Inner projections for two electrons on a 4-sphere

Two electrons on the surface of a 4-sphere in ℝ⁵ have H = −½(∇₁² + ∇₂²) + V, with V = 5/r along the chord r, for unit radius. For a radius of 5 bohr the energy is E/25 hartree. E is the second level of symmetry ¹Fᵉ, whose states are functions of r times (ζ₁z₂ − ζ₂z₁)(ζ₁² − ζ₂²), with ζ = x + iy.

Bounds are rounded outwards (lower ones down, upper ones up). Gaps come from the printed numbers.

Write the state as f(r) times the free state with orbital momenta 1 and 3. On f, H = 11 + K + V, and means ⟨…⟩ have the weight r⁷(4 − r²)³ on [0, 2]. Here Krᵏ = ¼k(k + 14) rᵏ − k(k + 6) rᵏ⁻², so Kr = −7/r + (15/4)r and Kr² = −16 + 8r². Its levels are 0, 8, 18, 30, … ⟨Krᵏ⟩ = 0 and ⟨r⟩ = 1792/1287 give ⟨r⁻¹⟩ = 320/429, ⟨r²⟩ = 2, ⟨r³⟩ = 7168/2431, ⟨r⁴⟩ = 40/9 and ⟨r⁵⟩ = 28672/4199.

Schwarz's inequality gives V ≥ |g⟩⟨g|/⟨g²/V⟩ for any g. Choosing g = (K − ε)f makes this weaker repulsion solvable: it lifts as many of K's levels above ε as the quadratic form G = ⟨fg⟩ + ⟨g²/V⟩ has negative directions. Try f = 1 − (1/2)r², with Kf = 8 − 4r² and 1/V = r/5:
⟨f²⟩ = ⟨1 − r² + (1/4)r⁴⟩ = 1 − 2 + 10/9 = 1/9
⟨rf²⟩ = ⟨r − r³ + (1/4)r⁵⟩ = 1792/1287 − 7168/2431 + 7168/4199 = 62720/415701.
So G = (12544/415701)(ε − 8)² − (1/9)(ε − 8), negative from 8.000 to 11.682. Hence E − 11 ≥ 11.682.

At ε = 12.005, one of two levels must be lifted:
f = 1 + 2.981r − 2.534r²
g = −20.867/r + 28.539 − 24.608155r + 10.14867r²
⟨fg⟩ ≈ −3.69261
⟨g²/V⟩ ≈ 3.69224.
G ≈ −0.00037 < 0, so E − 11 ≥ 12.005. Bazley's projection on 2, 3, 4, 8 and 16 of K's eigenfunctions gives 11.858, 11.997, 12.0150, 12.02094 and 12.0211257.

Building f from the first n of 1, r, r², …, with Rayleigh–Ritz in the same, encloses E − 11. Gaps are relative to V's shift of this level, about 4.02.
n | lower | upper | gap | time
3 | 12.005 | 12.026 | 0.52% | 10 ms
4 | 12.0211264 | 12.0211299 | 8.7×10⁻⁵% | 10 ms
6 | 12.02112940927 | 12.02112940944 | 4.2×10⁻⁹% | 20 ms
So 23.02112940927 ≤ E ≤ 23.02112940944.